22 spin-polarized electrons on Haldane's sphere at 2l = 41 with V₁ and V₃ repulsion

N = 22 spin-polarized electrons share the 42 orbitals of one Landau level on a sphere, a finite shell with l = 41/2. That is the value 2l = 2 N − 3 of the Moore–Read ν = 1/2 state. With n_m the number of pairs of angular momentum 2l − m (m odd), and Haldane's pseudopotentials V_m as coefficients,
H = n₁ + 0.5 n₃.
Bound the ground-state energy E.

Bounds are rounded outwards (lower ones down, upper ones up), and the certificate's constant down. Gaps come from the printed numbers.

The 21 numbers n_m ≥ 0 sum to 231. Spread evenly over the pair states they give 32.06, the mean energy of all 5.1×10¹¹ states. The occupations 110000011111111100000000001111111110000011 of the L_z orbitals give E ≤ 25.76. An unrestricted determinant (1 s) gives E ≤ 25.55. Gaps to the best upper bound are given as shares of the 6.51 gained below that mean.

Minimizing ⟨H⟩ over mean n_m, under conditions that every state obeys, bounds E from below. The rank-k density multipole has the square G_k = 22 + 2 Σ R_k(m) n_m ≥ 0, where the 6j symbol in R_k(m) = 42(−1)^m{41/2 41/2 41−m; 41/2 41/2 k} makes it a polynomial in x = (41 − m)(42 − m)/881.5 − 1: R₁ = x, R₂ = (5289 x² + 6 x − 1763)/3520. The 20 holes form h_m = n_m − (1/21) w_m ≥ 0 pairs in a channel of w_m states, so n₁ ≥ 27/7, n₃ ≥ 11/3, n₅ ≥ 73/21 and so on.
The G_k with k ≤ 3 leave the bound at the trivial 0.
With G₁, …, G₄ alone, the minimum 10.68 has n₁ ≈ 10.68, n₅ ≈ 86.91, n₁₇ ≈ 52.18, n₁₉ ≈ 57.99 and n₄₁ ≈ 23.24, where R₄ ≈ 0.015, −0.316, 0.043, −0.158, 1.000 and G₁ = G₂ = G₃ = G₄ = 0. Dually, with rounded multipliers, every V_m ≥ 0.1278 + 0.4285 R₁ + 0.5651 R₂ + 0.4927 R₃ + 0.2283 R₄, and Σ R_k n_m ≥ −11, so E ≥ 231·0.1278 − 11·1.7146 ≥ 10.66.
With G₁, …, G₅ alone, the minimum 14.24 has n₁ ≈ 14.25, n₅ ≈ 75.46, n₁₅ ≈ 79.53, n₁₇ ≈ 11.17, n₂₉ ≈ 42.35 and n₃₁ ≈ 8.24, where R₅ ≈ −0.226, 0.048, −0.309, −0.344, 0.366, 0.187 and G₁ = G₂ = G₃ = G₄ = G₅ = 0. Dually, again with rounded multipliers, every V_m ≥ 0.1512 + 0.4241 R₁ + 0.5617 R₂ + 0.5032 R₃ + 0.2965 R₄ + 0.0963 R₅, so E ≥ 231·0.1512 − 11·1.8818 ≥ 14.22.
With G₁, …, G₈ alone, the minimum 14.28 has n₁ ≈ 14.29, n₅ ≈ 75.30, n₁₅ ≈ 82.94, n₁₇ ≈ 6.46, n₂₇ ≈ 5.72, n₂₉ ≈ 44.19 and n₄₁ ≈ 2.09, where R₈ ≈ −0.447, 0.017, −0.023, −0.256, 0.171, −0.123, 1.000 and G₁ = G₂ = G₃ = G₄ = G₅ = G₈ = 0.
With G₁, …, G₁₀ alone, the minimum 15.67 has n₁ ≈ 15.67, n₅ ≈ 67.50, n₁₁ ≈ 39.82, n₁₃ ≈ 1.47, n₁₇ ≈ 9.52, n₁₉ ≈ 59.10, n₂₉ ≈ 24.74, n₃₁ ≈ 5.54 and n₄₁ ≈ 7.63, where R₁₀ ≈ −0.309, −0.276, −0.175, −0.206, 0.257, 0.060, 0.261, −0.055, 1.000 and G₁ = G₂ = G₃ = G₄ = G₅ = G₈ = G₉ = G₁₀ = 0.
Each row gives the bound, and the multipole that its minimum violates most, both from unrounded n_m.
conditions | E ≥ | gap | worst multipole | time
G_k, k ≤ 3 | 0.00 | 392% | G₄ = −134 | 1 ms
G_k, k ≤ 4 | 10.68 | 228% | G₁₁ = −88 | 2 ms
G_k, k ≤ 5 | 14.24 | 174% | G₉ = −70 | 2 ms
G_k, k ≤ 6 | 14.24 | 174% | G₉ = −70 | 3 ms
G_k, k ≤ 8 | 14.28 | 173% | G₉ = −84 | 4 ms
G_k, k ≤ 10 | 15.67 | 152% | G₁₁ = −80 | 5 ms
G_k, k ≤ 12 | 17.10 | 130% | G₁₉ = −45 | 10 ms
G_k, k ≤ 16 | 17.10 | 130% | G₁₉ = −45 | 10 ms
G_k, k ≤ 20 | 18.04 | 115% | G₂₅ = −12 | 40 ms
G_k, k ≤ 28 | 18.06 | 115% | G₃₅ = −3.0 | 0.1 s
G_k, k ≤ 41 | 18.12 | 114% | all ≥ 0 | 0.1 s
all G_k, holes | 18.19 | 113% | all ≥ 0 | 0.2 s

A rounded certificate for the full linear program subtracts
0.2518 G₁ + 0.2968 G₂ + 0.2316 G₃ + 0.1129 G₄ + 0.0248 G₅ + 0.0096 G₇ + 0.0388 G₈ + 0.0631 G₉ + 0.0494 G₁₀ + 0.0157 G₁₁ + 0.0228 G₁₇ + 0.0472 G₁₈ + 0.0367 G₁₉ + 0.0236 G₂₀ + 0.0033 G₂₁ + 0.0073 G₃₄ + 0.0154 G₃₅ + 0.0326 h₁₃ + 0.0037 h₂₉ + 0.0036 h₃₁
from H, leaving the constant −27.42111 and pair energies ≥ 0.19735. So E ≥ 231·0.19735 − 27.42111 ≥ 18.16. The best trial state's excess of 7.39 over that sits, by unrounded values, in G₃ (14%), G₉ (11%), G₂ (10%), G₄ (10%), G₁₀ (9%) and G₁₈ (7%), with the other 39% in smaller terms. The unrounded certificate, which isn't printed, proves the stronger 18.19.

For cubic O, O†O + OO† has no three-body part, so it constrains the n_m too. Its positivity for O = a†a†a† (T1: 57 blocks up to 7×7, 0.2 s) gives 21.67 (gap 60%). Adding O = a†a†a (T2: 61 blocks up to 21×21, 0.4 s) gives 22.52 (gap 47%). In all, 22.52 ≤ E ≤ 25.55, with the lower bound from the run with T2, whose own certificate isn't printed.

The mean n_m for m ≤ 19 at each optimum, and the structure factor from all the unrounded n_m (uncertified):
m | x | spread evenly | linear program | + T1, T2 | best trial
1 | 0.86 | 21.73 | 16.06 | 15.96 | 16.39
3 | 0.68 | 20.66 | 4.27 | 13.13 | 18.31
5 | 0.51 | 19.59 | 47.24 | 33.32 | 22.69
7 | 0.35 | 18.51 | 19.28 | 18.96 | 22.26
9 | 0.20 | 17.44 | 17.27 | 17.43 | 18.52
11 | 0.06 | 16.37 | 9.60 | 13.60 | 14.87
13 | −0.08 | 15.29 | 2.71 | 10.65 | 13.34
15 | −0.20 | 14.22 | 12.67 | 13.62 | 13.33
17 | −0.32 | 13.15 | 13.95 | 16.49 | 13.48
19 | −0.43 | 12.07 | 27.24 | 14.81 | 13.22
G_k/22 for k = 1, …, 12, linear program: 0, 0, 0, 0, 0, 3.85, 0, 0, 0, 0, 0, 1.23.
+ T1, T2: 0.02, 0.05, 0.12, 0.21, 0.54, 1.83, 0.66, 0.38, 0.25, 0.33, 0.47, 0.69.
Best trial: 0.04, 0.12, 0.20, 0.29, 0.79, 1.12, 0.52, 0.51, 0.57, 0.61, 0.64, 0.62.

Adding ⟨H⟩ ≤ 25.55 and extremizing each quantity proves that every ground state has 9.49 ≤ ⟨n₁⟩ ≤ 20.50, 9.75 ≤ ⟨n₃⟩ ≤ 32.11, 3.16 ≤ ⟨G₆⟩ ≤ 50.14 and G₁ ≤ 13.9. As L(L + 1) = 440.75 G₁, its angular momentum is L ≤ 77, out of a possible 220.